Sturmian bounds for Be₂H₅¹²⁺ as a piece of the diamond lattice

Nuclei 1–7, of charges 1, 1, 4, 1, 1, 4, 1, are fixed at (0,2,1), (1,1,0), (1,3,2), (2,0,1), (3,1,2), (3,3,0) and (4,2,1), in units of 0.5/√3. An electron in ℝ³, at distances r₁, …, r₇ from them, has H = −½Δ − 1/r₁ − 1/r₂ − 4/r₃ − 1/r₄ − 1/r₅ − 4/r₆ − 1/r₇ in atomic units. We enclose its ground energy E.

Bounds are rounded outwards (lower ones down, upper ones up), and the ratios Mv/v up for E's lower bound and down for its upper one. Gaps and percentages of −E come from the printed bounds.

The point group C₂ makes the sites within {1,7}, {2,5} and {3,6} equivalent. The table gives the distances Rᵢⱼ, the potential of the other charges Zⱼ, and ⟨H⟩ (rounded up) in each nucleus's own 1s orbital. Distances, overlaps and matrices are shown rounded, but used unrounded.
site | to 1 | to 2 | to 3 | to 4 | to 5 | to 6 | to 7 | Σ Zⱼ/Rᵢⱼ | 1s energy
1 | 0 | 0.5 | 0.5 | 0.816 | 0.957 | 0.957 | 1.15 | 17.3 | −10.1
2 | 0.5 | 0 | 0.816 | 0.5 | 0.816 | 0.816 | 0.957 | 16.1 | −10.1
3 | 0.5 | 0.816 | 0 | 0.957 | 0.816 | 0.816 | 0.957 | 11.4 | −19.2
4 | 0.816 | 0.5 | 0.957 | 0 | 0.5 | 0.957 | 0.816 | 14.8 | −9.81
Site 3 gives E ≤ −19.2, and merging all 13 units of charge gives E ≥ −84.5.

In the inner product of −½Δ + k²/2, k/rᵢ = Σₙ Pᵢₙ/n, where Pᵢₙ projects on the n² Sturmians of shell n about site i (hydrogen orbitals, all with exponent k). So H ≥ −k²/2 exactly when K = Σ ZᵢPᵢₙ/n is at most k (Birman–Schwinger). Past shell N, replacing 1/n by 1/(N+1) raises K and gives a lower bound on E, while replacing it by 0 gives an upper bound. As Σₙ Pᵢₙ = 1, either leaves a finite matrix.

For N = 1, K ≤ 6.5 + ½Σ ZᵢPᵢ₁, and that sum's nonzero eigenvalues are those of Mᵢⱼ = S(Rᵢⱼ)Zⱼ, with the overlap S(R) = (1+kR)e^(−kR). For a positive v, the top one lies between the least and greatest (Mv)ᵢ/vᵢ (Collatz–Wielandt). At k = 8.6, S(0.5) = 0.072, S(0.816) = 0.0072, S(0.957) = 0.0025 and S(1.15) = 0.00053. Here are M, with its columns summed over equivalent sites, and a v:
M | 1,7 | 2,5 | 3,6 | 4 | v | Mv/v
1 | 1.001 | 0.074 | 0.297 | 0.007 | 1 | 1.380
2 | 0.074 | 1.007 | 0.057 | 0.072 | 1 | 1.211
3 | 0.074 | 0.014 | 4.029 | 0.002 | 1 | 4.120
4 | 0.014 | 0.144 | 0.020 | 1 | 1 | 1.178
So K ≤ 6.5 + 4.120/2 ≤ 8.6, and E ≥ −36.98.
For the upper bound, K ≥ Σ ZᵢPᵢ₁. At k = 4.6, S(0.5) = 0.331, S(0.816) = 0.111, S(0.957) = 0.066 and S(1.15) = 0.031. Here are M, with its columns summed over equivalent sites, and a v:
M | 1,7 | 2,5 | 3,6 | 4 | v | Mv/v
1 | 1.031 | 0.397 | 1.588 | 0.111 | 2 | 5.254
2 | 0.397 | 1.111 | 0.890 | 0.331 | 1 | 6.683
3 | 0.397 | 0.222 | 4.445 | 0.066 | 5 | 4.661
4 | 0.222 | 0.662 | 0.529 | 1 | 1 | 4.749
So K reaches 4.661 ≥ 4.6, and E ≤ −10.58.

More shells, with k tuned, give these bounds in interval arithmetic. Only functions invariant under C₂ are needed, as the ground state is positive.
N | functions | tail 13/(N+1) | lower | upper | gap/(−E) | time
1 | 4 | 13/2 | −36.3 | −10.9 | 122% | 20 ms
2 | 18 | 13/3 | −25.5 | −14.9 | 51% | 10 ms
3 | 50 | 13/4 | −22.3 | −18.6 | 18% | 20 ms
4 | 106 | 13/5 | −21.6 | −20.1 | 7.2% | 30 ms
6 | 320 | 13/7 | −21.13 | −20.67 | 2.2% | 80 ms
8 | 716 | 13/9 | −21.04 | −20.82 | 1.1% | 0.4 s
11 | 1774 | 13/12 | −20.990 | −20.900 | 0.43% | 3.0 s
From N = 6 to 11 the gap falls like N^−2.7. The upper bound passes site 3's −19.2 by N = 4. An uncertified Ritz calculation in 373 Gaussians gives −20.954.

A cut only misprices the weight beyond it. Here, uncertified, are the N = 11 trial state's weights ⟨Pᵢₙ⟩ in percent, the Gaussians' ⟨1/rᵢ⟩ = −∂E/∂Zᵢ, and the same derivative of the N = 2 lower bound.
site | n=1 | 2 | 3 | 4 | 5 | 6 | n>6 | ⟨1/rᵢ⟩ | at N=2
1 | 6.7 | 25.7 | 33.3 | 16.4 | 7.3 | 3.3 | 7.3 | 1.61 | 2.37
2 | 3.3 | 17.4 | 36.2 | 26.1 | 5.2 | 3.9 | 7.9 | 1.42 | 2.21
3 | 38.1 | 22.3 | 18.4 | 11.9 | 3.6 | 1.9 | 3.8 | 2.60 | 4.35
4 | 1.4 | 9.4 | 27.5 | 33.2 | 13.4 | 3.7 | 11.4 | 1.20 | 2.17
So ⟨−½Δ⟩ ≈ −20.95 + 2×1.61 + 2×1.42 + 8×2.60 + 1.20 ≈ 7.1. Cutting only some sites from 8 shells to 2 drops the lower bound from −21.04 to −22.38 for {3,6} (6.4% of −E), −21.61 for {2,5} (2.7%), −21.51 for {1,7} (2.2%) and −21.42 for {4} (1.8%).